The muonic ion pμμ with rounded masses: a lower bound from the local energy, built term by term

Particles 1, 2 and 3 move with masses 1, 1 and 9 and charges −1, −1 and 1, and their centre of mass is at rest. The distances of 1 and 2 from 3 are a and b, and from each other u. Throughout, ∇² stands for Σ∇ᵢ²/mᵢ and ∇f·∇g for Σ∇ᵢf·∇ᵢg/mᵢ, summed over the moving particles. E is the ground-state energy. In units with ħ = 1, in which the Coulomb energy of unit charges at unit distance is 1,
  H = −∇²/2 + V, with V = −1/a − 1/b + 1/u.
A large variational calculation gives E ≈ −0.47253 (computed), and the continuum starts at −0.45. The task is to prove a lower bound without a basis set.

Use Hylleraas's coordinates s = a + b, t = a − b and u. Let p = ab, and let c = (a² + b² − u²)/(2ab) be the cosine of the angle at 3. So V = 1/u − s/p, and the configurations are |t| ≤ u ≤ s. The lowest state is unique and has no nodes, so it is a function of s, t and u that is even in t. With Δ = ∇²,
  |∇s|² = 20/9 + 2c/9, |∇t|² = 20/9 − 2c/9, |∇u|² = 2, ∇s·∇t = 0, ∇s·∇u = s(1 − c)/u, ∇t·∇u = t(1 + c)/u, Δs = 20s/(9p), Δt = −20t/(9p), Δu = 4/u.

The local energy of φ = exp(−S) is
  W = Hφ/φ = V + ΔS/2 − |∇S|²/2.
For any state ψ of this form, integration by parts gives ⟨ψ|H − W|ψ⟩ = ∫|∇ψ − ψ∇φ/φ|²/2 ≥ 0, so E ≥ inf W (Barta's inequality). Here S must be finite inside the region. It may have cusps, but no kink across a surface, which would add a delta function to W. W is concave in the coefficients of S, so optimizing them is a convex problem with one constraint for each configuration, and only a few constraints are active. Adding a multiple of f to S changes W at the rate Δf/2 − ∇S·∇f. It can raise the best bound by at most its coefficient times the sum of these rates, weighted by the active constraints' Lagrange multipliers. Limits are for ε → 0⁺. Where W diverges, the constraint is that its leading coefficient is not negative, and the rates are those of that coefficient. The rates use the printed coefficients. Multipliers and optimized values are only computed. The multipliers add up to 1, apart from those where W diverges, and negligible ones are left out. “Proved” means that W ≥ the bound, with its denominators cleared, was verified rigorously for all configurations by Bernstein subdivision. Proved bounds are rounded down, and the gaps and their percentages come from the bounds and E as printed.

Start with S = αs + βu, for which
  W = (2β + 1)/u − 10α²/9 − β² − αβs(1 − c)/u + (10α − 9)s/(9p) − α²c/9.
With β = 0 and α = 0.9, E ≥ −0.99 is proved, which leaves a gap of 0.52 to the computed E.
At the optimum, the active constraints are:
  (1) s = 2/ε, t = 1/ε, u = 1/ε (both far away, in line on the same side of 3): W → −11α²/9 − β², multiplier 1
  (2) s = 5 + ε, t = 5, u = 5 (particle 2 at 3, in line on the same side of 3): εW → 20α/9 − 2, multiplier 0.99

Each new term comes from a scan of simple ones, with constants sized from the variational wave function. Every candidate in turn is added, with all the coefficients roughly optimized, and one is picked by how much of the gap it closes, with a penalty for a long Δf. The other candidates shown are sampled afterwards, favouring those that gain, but leaving out any that beat it or nearly tie. Pairs of the candidates shown are tried too, though some may be skipped. A pair is kept only if it looks clearly better than those tried that include the term picked and have no tiny coefficient. The search also tries dropping a term that it added earlier, or changing any constant in it. These tries are reported only when they are adopted.

Round 1. About 55 candidates are tried for a term γf, including these:
  f = t²/u, Δf = −4t²(1 + c)/u³ + 4(10 − c)/(9u) − 40t²/(9up).
  f = t²/(s + u), Δf = 4(10 − c)/(9(s + u)) − 40t²/(9p(s + u)) − 4t²(2 + c)/(u(s + u)²) − 20st²/(9p(s + u)²) + 4st²(1 − c)/(u(s + u)³) + 4t²(19 + c)/(9(s + u)³).
  f = ln(3 + s − u), Δf = −4/(u(3 + s − u)) + 20s/(9p(3 + s − u)) − 2(19 + c)/(9(3 + s − u)²) + 2s(1 − c)/(u(3 + s − u)²).
  f = u²/(20 + u), Δf = 12/(20 + u) − 12u/(20 + u)² + 4u²/(20 + u)³.
  f = ln(1 + s − u), Δf = −4/(u(1 + s − u)) + 20s/(9p(1 + s − u)) − 2(19 + c)/(9(1 + s − u)²) + 2s(1 − c)/(u(1 + s − u)²).
  f = a²/(10 + a) + b²/(10 + b), Δf = 20/(3(10 + a)) − 20a/(3(10 + a)²) + 20a²/(9(10 + a)³) + 20/(3(10 + b)) − 20b/(3(10 + b)²) + 20b²/(9(10 + b)³).
  f = t⁴/s³, Δf = 8t²(10 − c)/(3s³) + 8t⁴(10 + c)/(3s⁵) − 140t⁴/(9s³p).
With all the coefficients optimized again:
  f | rates at (1), (2) | weighted sum | best γ | bound
  t²/u | 0, −4.4 | −4.4 | −0.085 | −0.67
  t²/(s + u) | 0.24, −2.8 | −2.5 | −0.16 | −0.69
  ln(3 + s − u) | 0, 0.74 | 0.73 | no gain (meaning under about 1% of what is left to gain)
  u²/(20 + u) | 0, 0 | 0 | no gain
  ln(1 + s − u) | 0, 2.2 | 2.2 | no gain
  a²/(10 + a) + b²/(10 + b) | −2.2, 0 | −2.2 | −0.93 | −0.60
  t⁴/s³ | 0.41, −16 | −15 | −0.021 | −0.85
Keep a²/(10 + a) + b²/(10 + b), so that S = αs + βu + γ(a²/(10 + a) + b²/(10 + b)).
With γ = −0.9, β = 0.01 and α = 1, E ≥ −0.609 is proved, which leaves a gap of 0.14.
At the optimum, the active constraints are:
  (1) s = 6.4, t = 5, u = 5 (in line on the same side of 3): multiplier 0.54
  (2) s = 3.7, t = 1.2, u = 3.7 (in line on opposite sides of 3): multiplier 0.46

Round 2. About 55 candidates are tried for a term δf, including these:
  f = u²/s, Δf = 4(2 + c)/s + 4u²(10 + c)/(9s³) − 20u²/(9sp).
  f = su, Δf = 2s(3 − c)/u + 20su/(9p). It makes ε²W → −δ² at s = 1/ε + 5, t = 0, u = 5, so δ = 0.
  f = t²/(3 + s + u), Δf = 4(10 − c)/(9(3 + s + u)) − 40t²/(9p(3 + s + u)) − 4t²(2 + c)/(u(3 + s + u)²) − 20st²/(9p(3 + s + u)²) + 4st²(1 − c)/(u(3 + s + u)³) + 4t²(19 + c)/(9(3 + s + u)³).
  f = t²/u.
  f = u/(5 + s), Δf = 4/(u(5 + s)) + 2s(c − 1)/(u(5 + s)²) − 20su/(9p(5 + s)²) + 4u(10 + c)/(9(5 + s)³).
  f = st²/(50 + s² + t²).
  f = u²/(100 + s²), Δf = 12/(100 + s²) + 8s²(c − 1)/(100 + s²)² − 4u²(10 + c)/(9(100 + s²)²) − 40s²u²/(9p(100 + s²)²) + 16s²u²(10 + c)/(9(100 + s²)³).
With all the coefficients optimized again:
  f | rates at (1), (2) | weighted sum | best δ | bound
  u²/s | 1.72, −1.77 | 0.11 | 0.076 | −0.599
  t²/(3 + s + u) | −0.72, 0.20 | −0.30 | −0.18 | −0.571
  t²/u | −2.8, 0.64 | −1.2 | −0.096 | −0.546
  u/(5 + s) | 0.073, −0.12 | −0.016 | −0.41 | −0.603
  st²/(50 + s² + t²) | −0.46, 0.079 | −0.21 | −0.31 | −0.559
  u²/(100 + s²) | 0.069, −0.054 | 0.012 | 0.84 | −0.598
Keep t²/u, so that S = αs + βu + γ(a²/(10 + a) + b²/(10 + b)) + δt²/u.
With δ = −0.1, γ = −0.3, β = −0.08 and α = 0.792, E ≥ −0.548 is proved, which leaves a gap of 0.075.
At the optimum, the active constraints are:
  (1) s = 6.94, t = 4.83, u = 5.75 (78° apart as seen from 3): multiplier 0.866
  (2) s = 1.5, t = 0, u = 1.5 (in line on opposite sides of 3): multiplier 0.13
  (3) s = 1/ε + 2.5, t = 1/ε, u = 1/ε (particle 1 far away, in line on the same side of 3): multiplier 0.004
Constraint (2) lies on s = u, t = 0, where
  W = (40α + 18β + 22δ − 27)/(9u) + 20γ/(3(10 + 0.5u)) − 10γu/(3(10 + 0.5u)²) + 5γu²/(9(10 + 0.5u)³) − (α + β + γu/(10 + 0.5u) − 0.25γu²/(10 + 0.5u)²)².

Round 3. About 55 candidates are tried for a term ηf, including these:
  f = t²/(2 + s), Δf = 4(10 − c)/(9(2 + s)) − 40t²/(9p(2 + s)) − 20st²/(9p(2 + s)²) + 4t²(10 + c)/(9(2 + s)³).
  f = u²/(100 + s²).
  f = u³/(2 + s)², Δf = 24u/(2 + s)² + 12su(c − 1)/(2 + s)³ − 40su³/(9p(2 + s)³) + 4u³(10 + c)/(3(2 + s)⁴).
One more from the sample is left out, because its weighted sum of rates is unreliable.
With all the coefficients optimized again:
  f | rates at (1), (2), (3) | weighted sum | best η | bound
  t²/(2 + s) | 0.019, 0.70, 0.020 | 0.11 | 0.041 | −0.543
  u²/(100 + s²) | 0.011, 0.016, 0 | 0.012 | 0.21 | −0.545
  u³/(2 + s)² | 0.48, −0.021, 3.0 | 0.42 | 0.029 | −0.535
Keep u³/(2 + s)², so that S = αs + βu + γ(a²/(10 + a) + b²/(10 + b)) + δt²/u + ηu³/(2 + s)².
With η = 0.03, δ = −0.1, γ = −0.3, β = −0.147 and α = 0.804, E ≥ −0.537 is proved, which leaves a gap of 0.064.
At the optimum, the active constraints are:
  (1) s = 6.32, t = 4.11, u = 4.94 (70° apart as seen from 3): multiplier 0.77
  (2) s = 1/ε + 1.6, t = 1/ε, u = 1/ε + 1.6 (particle 1 far away, in line on opposite sides of 3): multiplier 0.14
  (3) s = 1.3, t = 0, u = 1.3 (in line on opposite sides of 3): multiplier 0.09
Constraint (2) lies on s = 1/ε + ℓ, t = 1/ε, u = 1/ε + ℓ for some ℓ, where
  W → 2(10α − 20δ − 20η − 9)/(9ℓ) + 10γ/(3(10 + 0.5ℓ)) − 5γℓ/(3(10 + 0.5ℓ)²) + 5γℓ²/(18(10 + 0.5ℓ)³) − (α + β + γ/2 − δ + η + γℓ/(2(10 + 0.5ℓ)) − γℓ²/(8(10 + 0.5ℓ)²))² − 11(γ/2 + 2δ − γℓ/(2(10 + 0.5ℓ)) + γℓ²/(8(10 + 0.5ℓ)²))²/9.

Round 4. About 55 candidates are tried for a term ζf, including these:
  f = u³/(2 + s)³, Δf = 24u/(2 + s)³ + 18su(c − 1)/(2 + s)⁴ − 20su³/(3p(2 + s)⁴) + 8u³(10 + c)/(3(2 + s)⁵).
  f = t²/(2 + s)², Δf = 4(10 − c)/(9(2 + s)²) − 40t²/(9p(2 + s)²) − 40st²/(9p(2 + s)³) + 4t²(10 + c)/(3(2 + s)⁴).
  f = ln(3 + s − u).
  f = t⁴/s³.
  f = t²/(50 + t²), Δf = 4(10 − c)/(9(50 + t²)) − 40t²/(9p(50 + t²)) + 20t²(c − 10)/(9(50 + t²)²) + 40t⁴/(9p(50 + t²)²) + 16t⁴(10 − c)/(9(50 + t²)³).
  f = u²/(20 + s)³, Δf = 12/(20 + s)³ + 12s(c − 1)/(20 + s)⁴ − 20su²/(3p(20 + s)⁴) + 8u²(10 + c)/(3(20 + s)⁵).
With all the coefficients optimized again:
  f | rates at (1), (2), (3) | weighted sum | best ζ | bound
  u³/(2 + s)³ | 0.10, 0, −0.053 | 0.072 | 0.10 | −0.529
  t²/(2 + s)² | 0.042, 0, 0.22 | 0.052 | 0.30 | −0.525
  ln(3 + s − u) | −0.18, 0.46, 0.63 | −0.018 | −0.071 | −0.534
  t⁴/s³ | 1.1, −2.8, 0 | 0.46 | 0.0067 | −0.533
  t²/(50 + t²) | −0.024, 0, 0.049 | −0.014 | −0.31 | −0.532
  u²/(20 + s)³ | 0.00023, 0, 0.00016 | 0.00019 | 66 | −0.530
Keep t²/(2 + s)², so that S = αs + βu + γ(a²/(10 + a) + b²/(10 + b)) + δt²/u + ηu³/(2 + s)² + ζt²/(2 + s)².
With ζ = 0.3, η = 0.03, δ = −0.12, γ = −0.34, β = −0.17 and α = 0.82, E ≥ −0.528 is proved, which leaves a gap of 0.055.
At the optimum, the active constraints are:
  (1) s = 5.58, t = 3.23, u = 4.18 (71° apart as seen from 3): multiplier 0.8
  (2) s = 4.36, t = 3.53, u = 4.36 (in line on opposite sides of 3): multiplier 0.1
  (3) s = 1/ε + 2.6, t = 1/ε, u = 1/ε + 2.6 (particle 1 far away, in line on opposite sides of 3): multiplier 0.1
  (4) s = ε, t = 0, u = ε (both at 3, in line on opposite sides of 3): εW → 40α/9 + 2β + 22δ/9 − 3, multiplier 0.019

Round 5. About 55 candidates are tried for a term κf, including these:
  f = t², Δf = 40/9 − 40t²/(9p) − 4c/9. It makes ε²W → −4κ² at s = 2/ε, t = 1/ε, u = 1/ε, so κ = 0.
  f = st²/(20 + s² + t²).
  f = t²/(20 + s)², Δf = 4(10 − c)/(9(20 + s)²) − 40t²/(9p(20 + s)²) − 40st²/(9p(20 + s)³) + 4t²(10 + c)/(3(20 + s)⁴).
  f = ln(0.5 + s − u), Δf = −4/(u(0.5 + s − u)) + 20s/(9p(0.5 + s − u)) − 2(19 + c)/(9(0.5 + s − u)²) + 2s(1 − c)/(u(0.5 + s − u)²).
With all the coefficients optimized again:
  f | rates at (1), (2), (3), (4) | weighted sum | best κ | bound
  st²/(20 + s² + t²) | −0.068, −0.80, 0.029, 0 | −0.13 | −0.12 | −0.517
  t²/(20 + s)² | 0.0020, −0.021, 0, 0 | −0.0005 | no gain
  ln(0.5 + s − u) | −0.61, 5.0, 1.7, 4.9 | 0.28 | 0.0037 | −0.525
Keep st²/(20 + s² + t²), so that S = αs + βu + γ(a²/(10 + a) + b²/(10 + b)) + δt²/u + ηu³/(2 + s)² + ζt²/(2 + s)² + κst²/(20 + s² + t²).
With κ = −0.12, ζ = 0.2, η = 0.03, δ = −0.07, γ = −0.4, β = −0.13 and α = 0.827, E ≥ −0.518 is proved, which leaves a gap of 0.045.
At the optimum, the active constraints are:
  (1) s = 3.55, t = 1.35, u = 2.81 (97° apart as seen from 3): multiplier 0.45
  (2) s = 9.16, t = 6.04, u = 6.46 (39° apart as seen from 3): multiplier 0.35
  (3) s = 1/ε + 2.1, t = 1/ε, u = 1/ε + 2.1 (particle 1 far away, in line on opposite sides of 3): multiplier 0.15
  (4) s = 2.2, t = 1.8, u = 2.2 (in line on opposite sides of 3): multiplier 0.05

Round 6. About 30 candidates are tried for a term νf, including these:
  f = ln(5 + s), Δf = 20s/(9p(5 + s)) − 2(10 + c)/(9(5 + s)²).
  f = t²/(s + u).
  f = 1/(30 + s + u), Δf = −4/(u(30 + s + u)²) − 20s/(9p(30 + s + u)²) + 4(19 + c)/(9(30 + s + u)³) + 4s(1 − c)/(u(30 + s + u)³).
  f = u³/(2 + s)³.
  f = u²/(2 + u), Δf = 12/(2 + u) − 12u/(2 + u)² + 4u²/(2 + u)³.
  f = u/(20 + s), Δf = 4/(u(20 + s)) + 2s(c − 1)/(u(20 + s)²) − 20su/(9p(20 + s)²) + 4u(10 + c)/(9(20 + s)³).
With all the coefficients optimized again:
  f | rates at (1), (2), (3), (4) | weighted sum | best ν | bound
  ln(5 + s) | −0.0095, −0.050, 0, 0.64 | 0.010 | 0.34 | −0.515
  t²/(s + u) | 0.266, 0.130, 0.127, −3.65 | 0.0018 | no gain
  1/(30 + s + u) | 0.00016, 0.000050, 0, −0.0035 | −0.000086 | −21 | −0.516
  u³/(2 + s)³ | 0.036, 0.13, 0, −0.58 | 0.033 | 0.052 | −0.516
  u²/(2 + u) | 0.021, 0.61, −1.1, −0.22 | 0.047 | 0.16 | −0.512
  u/(20 + s) | −0.0050, 0.027, 0, −0.044 | 0.005 | 0.73 | −0.514
Keep u²/(2 + u), so that S = αs + βu + γ(a²/(10 + a) + b²/(10 + b)) + δt²/u + ηu³/(2 + s)² + ζt²/(2 + s)² + κst²/(20 + s² + t²) + νu²/(2 + u).
With ν = 0.16, κ = −0.15, ζ = 0.2, η = 0.02, δ = −0.066, γ = −0.42, β = −0.258 and α = 0.83, E ≥ −0.514 is proved, which leaves a gap of 0.041.
At the optimum, the active constraints are:
  (1) s = 7.8, t = 5.1, u = 5.7 (51° apart as seen from 3): multiplier 0.4
  (2) s = 3.92, t = 1.68, u = 3.08 (94° apart as seen from 3): multiplier 0.35
  (3) s = 1/ε + 2.2, t = 1/ε, u = 1/ε + 2.2 (particle 1 far away, in line on opposite sides of 3): multiplier 0.16
  (4) s = 3.4, t = 0, u = 3 (124° apart as seen from 3): multiplier 0.09
  (5) s = 1.5 + ε, t = 1.5, u = 1.5 (particle 2 at 3, in line on the same side of 3): εW → 20α/9 − 40δ/9 − 800ζ/1029 − 120η/343 − 10κ/49 − 2, multiplier 0.067
  (6) s = ε, t = 0, u = ε (both at 3, in line on opposite sides of 3): εW → 40α/9 + 2β + 22δ/9 − 3, multiplier 0.014

Round 7. About 6 candidates are tried for a term τf, including these:
  f = ln(2 + u), Δf = 4/(u(2 + u)) − 2/(2 + u)².
  f = t². It makes ε²W → −4τ² at s = 2/ε, t = 1/ε, u = 1/ε, so τ = 0.
  f = ln(2 + s), Δf = 20s/(9p(2 + s)) − 2(10 + c)/(9(2 + s)²).
  f = u/(2 + s), Δf = 4/(u(2 + s)) + 2s(c − 1)/(u(2 + s)²) − 20su/(9p(2 + s)²) + 4u(10 + c)/(9(2 + s)³).
  f = su. It makes ε²W → −τ² at s = 1/ε + 5, t = 0, u = 5, so τ = 0.
  f = t²/(2 + s).
With all the coefficients optimized again:
  f | rates at (1), (2), (3), (4), (5), (6) | weighted sum | best τ | bound
  ln(2 + u) | 0.046, −0.047, 0, −0.12, 0, 1 | 0.0052 | 0.31 | −0.511
  ln(2 + s) | −0.062, −0.036, 0, −0.035, 0.63, 2.2 | 0.032 | 0.38 | −0.503
  u/(2 + s) | 0.088, −0.011, 0, −0.090, −0.27, 1 | 0.019 | 0.21 | −0.509
  t²/(2 + s) | 0.37, 0.28, −0.048, 0.43, −2.3, 0 | 0.12 | 0.017 | −0.511
Keep ln(2 + s), so that S = αs + βu + γ(a²/(10 + a) + b²/(10 + b)) + δt²/u + ηu³/(2 + s)² + ζt²/(2 + s)² + κst²/(20 + s² + t²) + νu²/(2 + u) + τ ln(2 + s).
With τ = 0.4, ν = 0.36, κ = −0.2, ζ = 0.19, η = 0.009, δ = −0.068, γ = −0.25, β = −0.431 and α = 0.714, E ≥ −0.505 is proved, which leaves a gap of 0.032.

In all, S = 0.714s − 0.431u − 0.25(a²/(10 + a) + b²/(10 + b)) − 0.068t²/u + 0.009u³/(2 + s)² + 0.19t²/(2 + s)² − 0.2st²/(20 + s² + t²) + 0.36u²/(2 + u) + 0.4 ln(2 + s)
gives E ≥ −0.505. The gap is 6.3% of the first one, and 140% of the binding energy. Optimized, all the terms give −0.503, and leaving out one that was added earlier would give:
  without a²/(10 + a) + b²/(10 + b): −0.517
  without t²/u: −0.544
  without u³/(2 + s)²: −0.505
  without t²/(2 + s)²: −0.512
  without st²/(20 + s² + t²): −0.524
  without u²/(2 + u): −0.516